Consistent marginals for the spin-1 Ising–Heisenberg bond-alternating chain

Each cell n ∈ ℤ has spins aₙ and bₙ of length 1 (ħ = 1), and

H = Σₙ [−aᶻₙbᶻₙ + bₙ·aₙ₊₁].

Bound the ground-state energy per cell, e, by requiring a cluster's density matrix to look translation invariant.

Gaps and percentages come from the printed, rounded numbers, unless stated otherwise.

On the consecutive sites a₁, b₁, a₂, sharing each term equally among its copies gives

K = −aᶻ₁bᶻ₁ + b₁·a₂,

whose translates add up to H. The sectors of K begin at −2 for total Sᶻ = 0 (7 states), −2.4812 for ±1 (6), −1.618 for ±2 (3) and 0 for ±3 (1). The lowest is a root of λ³ + 2λ² − 2λ − 2. So e ≥ −2.4812 (bounds are verified and rounded outwards). Averaged over translations, the true state has the same reduced density matrix (marginal) on a₁ and a₂, and minimizing ⟨K⟩ under that condition raises the bound to −2.3944. To see what matters, each row below requires one more operator to have the same mean on all its copies in the cluster. Each was picked for its gain and simplicity, from up to 13 tried at that step.

operator | copies' means in the previous optimal density matrix | e ≥ | part of the full gain so far
(aᶻₙ)² | 1.00, 0.82 | −2.3944 | 100%

The multipliers of these conditions add terms that cancel between translates. Rounded, they give the certificate

K′ = −aᶻ₁bᶻ₁ + b₁·a₂ + 0.55 (aᶻ₁)² − 0.55 (aᶻ₂)².

On |1, 1, −1⟩, |1, 0, 0⟩, |1, −1, 1⟩, |0, 1, 0⟩, |0, 0, 1⟩, |−1, 1, 1⟩ the matrix is [[−2, 1, 0, 0, 0, 0], [1, 0.55, 1, 0, 0, 0], [0, 1, 0, 0, 0, 0], [0, 0, 0, 0, 1, 0], [0, 0, 0, 1, −0.55, 0], [0, 0, 0, 0, 0, 2]]. The sectors of K′ begin at −2.388 for total Sᶻ = 0, −2.3956 for ±1, −1.25 for ±2 and 0 for ±3. The lowest is a root of 20λ³ + 29λ² − 62λ − 40. So e ≥ −2.3956. The last row's −2.3944 uses the multipliers before rounding, in a separate certificate.

On a₁…a₃, equal shares give −2.4234, and equal marginals on a₁b₁a₂ and a₂b₂a₃ give −2.3563.

operator | copies' means in the previous optimal density matrix | e ≥ | part of the full gain so far | lost if only this row is dropped (from unrounded values)
(aᶻₙ)² | 1.00, 0.88, 0.79 | −2.3662 | 85% | 19%
aᶻₙbᶻₙ | 0.740, 0.678 | −2.3581 | 97% | 5%
bₙ·aₙ₊₁ | −1.630, −1.654 | −2.3565 | 99.7% | 2%

Rounded, the multipliers of these conditions give

K″ = −0.29 aᶻ₁bᶻ₁ − 0.71 aᶻ₂bᶻ₂ + 0.63 b₁·a₂ + 0.37 b₂·a₃ + 0.18 (aᶻ₁)² − 0.16 (aᶻ₂)² − 0.02 (aᶻ₃)².

The lowest sectors of K″ begin at −2.355 for total Sᶻ = 0, −2.3567 for ±1 and −1.646 for ±2. So e ≥ −2.3567. The last row's −2.3565 uses the multipliers before rounding, and the full −2.3563 uses all the conditions, in separate certificates.

Matrix-product states of bond dimension χ give e ≤ −2.311 (χ = 2) and −2.340 (χ = 4 to 32). The best product state found has −2.000, so the correlation energy is about 0.340. The table's three lower bounds impose no condition, equal means for the terms of H, and equal marginals. The gap from the third to −2.340 is given relative to the correlation energy.

best cluster tried of each length | states | no condition | terms of H | marginals | gap | time
a₁b₁a₂ | 27 | −2.4812 | −2.4812 | −2.3944 | 16% | 0.06 s
a₁…b₂ | 81 | −2.4812 | −2.4812 | −2.3944 | 16% | 0.09 s
a₁…a₃ | 243 | −2.4234 | −2.370 | −2.3563 | 4.8% | 0.2 s
a₁…b₃ | 729 | −2.427 | −2.370 | −2.3563 | 4.8% | 1 s

Hence −2.3563 ≤ e ≤ −2.340. The lower bound comes from the marginals on a₁…b₃, by a separate certificate that is not printed. On a₁…b₃, operators outside H close 46% of the gap left at −2.370.

uncertified mean | optimum on 3 spins | on 6 | trial state
aᶻₙbᶻₙ | 0.699 | 0.719 | 0.757
bₙ·aₙ₊₁ | −1.696 | −1.637 | −1.583
(aᶻₙ)² | 0.849 | 0.867 | 0.884

With coefficient g on O = bₙ·aₙ₊₁, equal marginals within a₁…b₃ and freshly optimized trial states with χ ≤ 16 give:

g | e ≥ | e ≤ | product state | gap | ⟨O⟩ at the optimum | in the trial state
0.25 | −1.277852 | −1.277824 | −1.250000 | 0.10% | −1.211 | −1.211
0.5 | −1.60144 | −1.60053 | −1.50000 | 0.91% | −1.372 | −1.364
1 | −2.3563 | −2.340 | −2.000 | 4.8% | −1.637 | −1.583
1.5 | −3.224 | −3.181 | −2.500 | 6.3% | −1.814 | −1.805
2 | −4.155 | −4.122 | −3.000 | 2.9% | −1.901 | −1.925